Lower bounds from spin-reflection positivity for an open chain of 16 sites in the attractive Hubbard model

The 16 sites have one orbital each, and the 15 bonds are 1–2–…–16. The Hamiltonian is H = −t Σ hᵢⱼ + U Σ nᵢ↑nᵢ↓, where hᵢⱼ = Σσ (c†ᵢσ cⱼσ + h.c.) hops along a bond. Here t = 1 and U = −6, so energies are in units of t.

E(N) is the lowest energy of this finite lattice model with N electrons. We certify E(4) and its even neighbours.

Bounds are rounded outwards (lower ones down, upper ones up), unless marked ≈. Differences and percentages come from the printed numbers, and errors marked < are rounded up.

Every multiplet of 4 electrons has a state with two of each spin. Its amplitudes form a 120×120 matrix W, indexed by the up and down occupations a and b. H acts as L(W) = TW + WT + D∘W, where T is the one-body operator for two spinless fermions, ∘ multiplies entries and D(a, b) = −6a·b. So D is minus a Gram matrix.

Replacing a Hermitian W by |W| can't raise that term and changes no other, so some lowest state has W₀ ⪰ 0 (Lieb). If W ≻ 0 and L(W) ⪰ eW, then E(4) tr(W₀W) = tr(W₀L(W)) ≥ e tr(W₀W). This matrix form of Barta's bound needs only 120×120 factorizations for 14,400 amplitudes. The one-electron levels are ±1.966, ±1.865, ±1.700, ±1.478, ±1.205, ±0.891, ±0.547 and ±0.185. W = 1 has L(W) = 2T − 12, so the lowest two give e ≈ 2×(−3.831) − 12 = −19.662. The best determinant found gives −13.35299 and a converged Lanczos vector −14.36360. Errors below are measured from the latter, as shares of the correlation energy between the two, 1.01061.

The matrix exp(−βT) is a number-projected BCS state, and multiplying its entries by exp(−gD), a Gutzwiller factor, keeps it positive. With tr W² = 1 and δ = 10⁻⁷ added to the diagonal, the largest e and the Rayleigh quotient bracket E(4) (a dash is below −100):

β | g = 0 | g = 0.05 | g = 0.1 | g = 0.2 | g = 0.3
0.15 | [−16.9, −13.57] | [−17.5, −13.2] | [−18.0, −12.9] | [−18.7, −12.5] | [−19.1, −12.3]
0.3 | [−15.7, −14.12] | [−15.9, −13.96] | [−16.6, −13.67] | [−17.8, −13.0] | [−18.6, −12.6]
0.4 | [−22.5, −14.07] | [−15.04, −14.14] | [−15.9, −13.95] | [−17.3, −13.3] | [−18.2, −12.7]
0.7 | [−64, −13.1] | [−23.6, −13.98] | [−15.06, −14.23] | [−16.0, −13.83] | [−17.4, −13.1]
1.5 | [–, −11.4] | [−38, −12.8] | [−21.4, −13.74] | [−16.3, −14.14] | [−16.3, −13.59]
3 | [–, −10.5] | [−45, −11.8] | [−27, −12.9] | [−19.2, −13.91] | [−17.7, −13.65]

The best lower bound here, at β = 0.4 and g = 0.05, errs by 67%, and the best upper bound, at β = 0.7 and g = 0.1, by 13%. Lanczos vectors grown from W = 1 needn't be positive, so δ is tuned for their lower bounds.

steps | least eigenvalue of W | δ | E(4) ≥ | error | E(4) ≤ | error
4 | 0.02 | 0.03 | −15.02 | 65% | −14.196 | 17%
8 | −0.01 | 0.03 | −15.25 | 88% | −14.317 | 4.6%
12 | −0.01 | 0.03 | −16.49 | 210% | −14.345 | 1.8%
16 | −0.003 | 0.03 | −16.90 | 251% | −14.3565 | 0.70%
24 | 10⁻⁴ | 0.001 | −15.35 | 98% | −14.36267 | 0.092%
32 | 2×10⁻⁴ | 10⁻⁴ | −14.69 | 32% | −14.36350 | 0.0099%
48 | 3×10⁻⁵ | 10⁻⁴ | −14.65 | 28% | −14.36360 | <0.0010%

After 127 Lanczos steps, W's eigenvalues begin 0.422, 0.315, 0.292, 0.241 and 0.229. With δ = 10⁻⁹ it proves −14.36362 ≤ E(4) ≤ −14.36360, in 0.2 s. Other sectors go the same way.

N | size of W | free electrons | E(N) ≥ | E(N) ≤ | E(N) − E(N − 2)
2 | 16 | −3.932 | −7.2002 | −7.2001 | –
4 | 120 | −7.662 | −14.3637 | −14.3636 | [−7.1636, −7.1634]
6 | 560 | −11.062 | −21.4581 | −21.4580 | [−7.0945, −7.0943]

So at N = 4 the next pair costs 0.0689 to 0.0693 more than the last, against 0.330 for free electrons.